Do the charges −1, −0.95 and 3/2 bind at masses 1, 1/2 and ∞?

In the 3D continuum (ħ = 1), three particles with masses 1, 1/2 and ∞ and charges −1, −0.95 and 3/2 have
H = p₁²/2 + p₂² + 0.95/r₁₂ − 3/(2r₁₃) − 1.425/r₂₃.
E is the bottom of the spectrum, with particle 3 fixed.

Final and intermediate bounds are rounded outwards (lower ones down, upper ones up), with their coefficients rounded in the safe direction. Percentages come from the printed numbers.

1. The threshold. The atom 13 has reduced mass 1 and energy −9/8 and the atom 23 has reduced mass 1/2 and energy −0.50765625, so binding means E < −9/8. Far away, particle 2 feels −0.475/r, which guarantees some binding but not how much.

2. One exponential. Any state's mean energy bounds E from above. Put r₁₂ = x + y, r₁₃ = x + z, r₂₃ = y + z, with volume r₁₂r₁₃r₂₃ dx dy dz. For the weight exp(−αx − βy − γz), let Π = αβγ. In units of 1/Π³, the overlap (the integral of 1) is 2(α + β + γ)(αβ + αγ + βγ) − 4Π, and the integral of 1/r₁₂ is 2α²β² + (α + β + γ)Π. By parts, ψ = e^(−F) has ⟨p²⟩ = ⟨∇²F⟩/2. Between two exponentials with exponents a, b and a′, b′ at a particle, its p² gives (a + b)(a′ + b′) − (ab′ + a′b)(1 − cos θ), with θ the angle there, and the integral of 1 − cos θ₁ is 4α²(β + γ). Take ψ = exp(r₁₂/2 − 13r₁₃/2 − 2r₂₃).
ψ² has (α, β, γ) = (12, 3, 17), Π = 612 and overlap 2·32·291 − 4·612 = 16176. 1/r₁₂ gives 2·36² + 19584 = 22176, 1/r₁₃ gives 2·204² + 19584 = 102816 and 1/r₂₃ gives 2·51² + 19584 = 24786.
Then p₁² gives −(1/2)·22176 + (13/2)·102816 = 657216 and p₂² gives −(1/2)·22176 + 2·24786 = 38484. The kinetic energy is (1/2)·657216 + 38484 = 367092 and the net attraction is −0.95·22176 + (3/2)·102816 + 1.425·24786 = 168476.85.
Multiplying the exponents by λ gives ⟨H⟩ ≤ 22.6937λ² − 10.4152λ. At λ ≈ 0.2295, E ≤ −10.4152²/(4·22.6937) ≤ −1.1950. That is 6.2% below −9/8.

3. Two exponentials. Take ψ = φ + χ/3, with φ = exp(−5r₁₃ − r₂₃) and χ = exp(2r₁₂ − 5r₁₃ − 4r₂₃).
φ² has (α, β, γ) = (10, 2, 12), Π = 240 and overlap 2·24·164 − 4·240 = 6912. 1/r₁₂ gives 2·20² + 5760 = 6560, 1/r₁₃ gives 2·120² + 5760 = 34560 and 1/r₂₃ gives 2·24² + 5760 = 6912.
Then p₁² gives 5·34560 = 172800 and p₂² gives 6912. The kinetic energy is (1/2)·172800 + 6912 = 93312 and the net attraction is −0.95·6560 + (3/2)·34560 + 1.425·6912 = 55457.6.
φχ has (α, β, γ) = (8, 3, 15), Π = 360 and overlap 2·26·189 − 4·360 = 8388. 1/r₁₂ gives 2·24² + 9360 = 10512, 1/r₁₃ gives 2·120² + 9360 = 38160 and 1/r₂₃ gives 2·45² + 9360 = 13410. The three 1 − cos θ give 4608, 828 and 9900.
Then p₁² gives 15·8388 + 10·4608 = 171900 and p₂² gives 2·8388 + 2·828 = 18432. The kinetic energy is (1/2)·171900 + 18432 = 104382 and the net attraction is −0.95·10512 + (3/2)·38160 + 1.425·13410 = 66362.85.
χ² has (α, β, γ) = (6, 4, 18), Π = 432 and overlap 2·28·204 − 4·432 = 9696. 1/r₁₂ gives 2·24² + 12096 = 13248, 1/r₁₃ gives 2·108² + 12096 = 35424 and 1/r₂₃ gives 2·72² + 12096 = 22464.
Then p₁² gives −2·13248 + 5·35424 = 150624 and p₂² gives −2·13248 + 4·22464 = 63360. The kinetic energy is (1/2)·150624 + 63360 = 138672 and the net attraction is −0.95·13248 + (3/2)·35424 + 1.425·22464 = 72561.6.
Relative to φ², the other two have the weights (2/3)·(2/3)³ = 16/81 and (1/9)·(5/9)³ ≈ 0.01905197. The sums are about 8753.6168 for the norm, 116572.64 for the kinetic energy and 69948.753 for the attraction.
Multiplying the exponents by λ gives ⟨H⟩ ≤ 13.3171λ² − 7.99084λ. At λ ≈ 0.3000, E ≤ −7.99084²/(4·13.3171) ≤ −1.1987.

4. Bazley's lower bound. Without 0.95/r₁₂ the ground state is exp(−3r₁₃/2 − 0.7125r₂₃), at −9/8 − 0.50765625 = −1.63265625, and the next level is 9747/25600 higher. The bare ground state has ⟨r₁₂⟩ = 3/3 + 3/1.425 − (3·(3/2)² + 7·(3/2)·0.7125 + 3·0.7125²)/(2·2.2125³) ≤ 2.378, so by Cauchy–Schwarz 0.95/r₁₂ is at least 0.95/2.378 times its projector. That lifts this one state and leaves the next level where it is.
E ≥ −1.63265625 + min(0.95/2.378, 9747/25600) ≥ −1.2520.

Result: −1.2520 ≤ E ≤ −1.1987. The system is bound by at least 1.1987 − 9/8 = 0.0737, or about 6.6% of the atom's binding energy. A large basis gives −1.2005 (uncertified), so the proof finds about 98% of the binding.
Step 3's state has ⟨1/r₁₂⟩ ≤ 0.305, ⟨1/r₁₃⟩ ≈ 1.47 and ⟨1/r₂₃⟩ ≈ 0.342. So it stays below −9/8 while the coefficient of 1/r₁₂ is under 0.95 + 0.0737/0.305 ≥ 1.19.

Second case. Three particles with masses 1, 1/2 and ∞ and charges −1, −1.05 and 3/2 have
H = p₁²/2 + p₂² + 1.05/r₁₂ − 3/(2r₁₃) − 1.575/r₂₃.

1. The threshold. The atom 13 has reduced mass 1 and energy −9/8 and the atom 23 has reduced mass 1/2 and energy −0.62015625, so binding means E < −9/8. Far away, particle 2 feels −0.525/r, which guarantees some binding but not how much.

2. One exponential. Take ψ = exp(r₁₂/2 − 11r₁₃/2 − 2r₂₃).
ψ² has (α, β, γ) = (10, 3, 15), Π = 450 and overlap 2·28·225 − 4·450 = 10800. 1/r₁₂ gives 2·30² + 12600 = 14400, 1/r₁₃ gives 2·150² + 12600 = 57600 and 1/r₂₃ gives 2·45² + 12600 = 16650.
Then p₁² gives −(1/2)·14400 + (11/2)·57600 = 309600 and p₂² gives −(1/2)·14400 + 2·16650 = 26100. The kinetic energy is (1/2)·309600 + 26100 = 180900 and the net attraction is −1.05·14400 + (3/2)·57600 + 1.575·16650 = 390015/4.
Multiplying the exponents by λ gives ⟨H⟩ ≤ 16.75λ² − 9.02812λ. At λ ≈ 0.2695, E ≤ −9.02812²/(4·16.75) ≤ −1.2165. That is 8.1% below −9/8.

3. Two exponentials. Take ψ = φ + χ/2, with φ = exp(−5r₁₃ − r₂₃) and χ = exp(r₁₂ − 4r₁₃ − 3r₂₃).
φ² has (α, β, γ) = (10, 2, 12), Π = 240 and overlap 2·24·164 − 4·240 = 6912. 1/r₁₂ gives 2·20² + 5760 = 6560, 1/r₁₃ gives 2·120² + 5760 = 34560 and 1/r₂₃ gives 2·24² + 5760 = 6912.
Then p₁² gives 5·34560 = 172800 and p₂² gives 6912. The kinetic energy is (1/2)·172800 + 6912 = 93312 and the net attraction is −1.05·6560 + (3/2)·34560 + 1.575·6912 = 55838.4.
φχ has (α, β, γ) = (8, 3, 13), Π = 312 and overlap 2·24·167 − 4·312 = 6768. 1/r₁₂ gives 2·24² + 7488 = 8640, 1/r₁₃ gives 2·104² + 7488 = 29120 and 1/r₂₃ gives 2·39² + 7488 = 10530. The three 1 − cos θ give 4096, 756 and 7436.
Then p₁² gives 15·6768 + 5·4096 = 122000 and p₂² gives 2·6768 + 756 = 14292. The kinetic energy is (1/2)·122000 + 14292 = 75292 and the net attraction is −1.05·8640 + (3/2)·29120 + 1.575·10530 = 204771/4.
χ² has (α, β, γ) = (6, 4, 14), Π = 336 and overlap 2·24·164 − 4·336 = 6528. 1/r₁₂ gives 2·24² + 8064 = 9216, 1/r₁₃ gives 2·84² + 8064 = 22176 and 1/r₂₃ gives 2·56² + 8064 = 14336.
Then p₁² gives −9216 + 4·22176 = 79488 and p₂² gives −9216 + 3·14336 = 33792. The kinetic energy is (1/2)·79488 + 33792 = 73536 and the net attraction is −1.05·9216 + (3/2)·22176 + 1.575·14336 = 46166.4.
Relative to φ², the other two have the weights (10/13)³ ≈ 0.4551661 and (1/4)·(5/7)³ ≈ 0.09110787. The sums are about 10587.32 for the norm, 134282.1 for the kinetic energy and 83345.73 for the attraction.
Multiplying the exponents by λ gives ⟨H⟩ ≤ 12.6833λ² − 7.87222λ. At λ ≈ 0.3103, E ≤ −7.87222²/(4·12.6833) ≤ −1.2215.

4. Bazley's lower bound. Without 1.05/r₁₂ the ground state is exp(−3r₁₃/2 − 0.7875r₂₃), at −9/8 − 0.62015625 = −1.74515625, and the next level is 0.4651171875 higher. The bare ground state has ⟨r₁₂⟩ = 3/3 + 3/1.575 − (3·(3/2)² + 7·(3/2)·0.7875 + 3·0.7875²)/(2·2.2875³) ≤ 2.200, so by Cauchy–Schwarz 1.05/r₁₂ is at least 1.05/2.200 times its projector.
E ≥ −1.74515625 + min(1.05/2.200, 0.4651171875) ≥ −1.2801.

Result: −1.2801 ≤ E ≤ −1.2215. The system is bound by at least 1.2215 − 9/8 = 0.0965, or about 8.6% of the atom's binding energy. A large basis gives −1.2240 (uncertified), so the proof finds about 97% of the binding.
Step 3's state has ⟨1/r₁₂⟩ ≤ 0.333, ⟨1/r₁₃⟩ ≈ 1.46 and ⟨1/r₂₃⟩ ≈ 0.381. So it stays below −9/8 while the coefficient of 1/r₁₂ is under 1.05 + 0.0965/0.333 ≥ 1.33.